A nuclear rotor with two frozen quasiparticles at spin 21: bounds from sums of squares

A rigid core with rotational constants a_k = 12, 3, 4 carries a fixed angular momentum j = (9/2, 0, 11/2). Its energy is Σ a_k (S_k − j_k)², less the constant 364. On the 43 states of S = 21, with [S_x, S_y] = iS_z,
H = 12 S_x² + 3 S_y² + 4 S_z² − 108 S_x − 44 S_z.
Bound the lowest eigenvalue E.

Bounds are rounded outwards (lower ones down, upper ones up). Gaps and percentages come from the printed numbers, unless stated otherwise.

A coherent state along the unit vector n has ⟨S_x²⟩ = 430.5 n_x² + 10.5, so ⟨H⟩ = 5166 n_x² + 1291.5 n_y² + 1722 n_z² − 2268 n_x − 924 n_z + 199.5. At n = (0.29, 0, √0.9159), E ≤ 669.2. At the unrounded minimum the curvatures of ⟨H⟩/S are 4.958 and 346.6, so harmonic fluctuations would lower its 669.12 by (√346.6 − √4.958)²/4, to 601.96 (uncertified). With m the projection on the unrounded best n, the states m = 20 and 19 lie 176 and 347 above m = 21, and |⟨21|H|19⟩| ≈ 122. Mixing m ≥ 19 gives E ≤ 630.17, m ≥ 17 gives E ≤ 616.73, m ≥ 13 gives E ≤ 607.85 and m ≥ 5 gives E ≤ 605.16.

Berezin–Lieb. H is an integral over coherent-state projectors, which resolve the identity, of a function found by S_x → 22 n_x and S_x² → 22·22.5 n_x² − 11. So E is at least that function's minimum on the sphere. The function is 5940 n_x² + 1485 n_y² + 1980 n_z² − 2376 n_x − 968 n_z − 209. Adding −1485 (n² − 1) and completing squares, E ≥ −209 + 1485 − 1188²/4455 − 484²/495 ≥ 485.9.

Real squares. Adding −2.9 times the Casimir S_x² + S_y² + S_z² = 462 gives H − 1339.8 = 9.1 S_x² + 0.1 S_y² + 1.1 S_z² − 108 S_x − 44 S_z. Completing each square, E ≥ 1339.8 − 54²/9.1 − 22²/1.1 ≥ 579.3. Equality would need the sharp values S_x ≈ 5.93, S_y = 0 and S_z = 20, against ΔS_x ΔS_y ≥ |⟨S_z⟩|/2 = 10.

Complex squares are positive too, and bring in the commutators:
A = 9.15 S_x + 1.15 iS_y − 53.975, A†A = 83.7225 S_x² + 1.3225 S_y² − 987.7425 S_x − 10.5225 S_z + 2913.300625,
B = 1.15 S_z − 0.05 iS_y − 21.425, B†B = 0.0025 S_y² + 1.3225 S_z² − 0.0575 S_x − 49.2775 S_z + 459.030625.
With −2.85 times the Casimir,
H − 1316.7 = 9.15 S_x² + 0.15 S_y² + 1.15 S_z² − 108 S_x − 44 S_z = A†A/9.15 + B†B/1.15 + r S_y² − 53.975²/9.15 − 21.425²/1.15,
where r = 0.15 − 1.15²/9.15 − 0.05²/1.15 ≈ 0.0033 > 0. So E ≥ 1316.7 − 53.975²/9.15 − 21.425²/1.15 ≥ 599.14.

Diagonalization gives E ≤ 605.0914, which is about 64.0 below the best coherent state's 669.12. Gaps are shares of that 64.0. The ground state's unrounded moments give ⟨A†A/9.15⟩ ≈ 1.4, ⟨B†B/1.15⟩ ≈ 4.3 and ⟨r S_y²⟩ ≈ 0.18. The harmonic estimate is too low by 4.9%. The best sums of squares of polynomials of degree d in the spin give these bounds, beside the (uncertified) moments of their dual solutions. Each row has its own certificate, which isn't printed, so d = 1 can beat the rounded squares above.
d | operators | E ≥ | gap | ⟨S_x²⟩ | ⟨S_y²⟩ | ⟨S_z²⟩ | ⟨S_x⟩ | ⟨S_z⟩ | time
1 | 4 | 599.4100 | 8.9% | 36.01 | 75.06 | 350.93 | 5.90 | 18.73 | 30 ms
2 | 9 | 605.0798 | 0.018% | 36.70 | 55.99 | 369.30 | 5.92 | 19.12 | 80 ms
3 | 16 | 605.0913 | 0.00016% | 36.71 | 55.89 | 369.40 | 5.92 | 19.12 | 0.2 s
exact | – | 605.0913 | – | 36.71 | 55.89 | 369.40 | 5.92 | 19.12 | –

For other spins, with the linear terms multiplied by S/21, the energy, that scale and each method's gap are below. The row S = 21 uses the figures above, and the others unrounded ones.
S | E ≤ | scale | Berezin–Lieb | real squares | d = 1 | d = 2
5 | 51.9 | 13.3 | 258% | 58% | 24% | 0.093%
21/2 | 174.6 | 30.3 | 210% | 47% | 14% | 0.031%
21 | 605.1 | 64.0 | 186% | 40% | 8.9% | 0.018%
42 | 2242.2 | 133 | 172% | 35% | 5.5% | 0.011%
84 | 8625.1 | 274 | 164% | 31% | 3.2% | ≤0.01%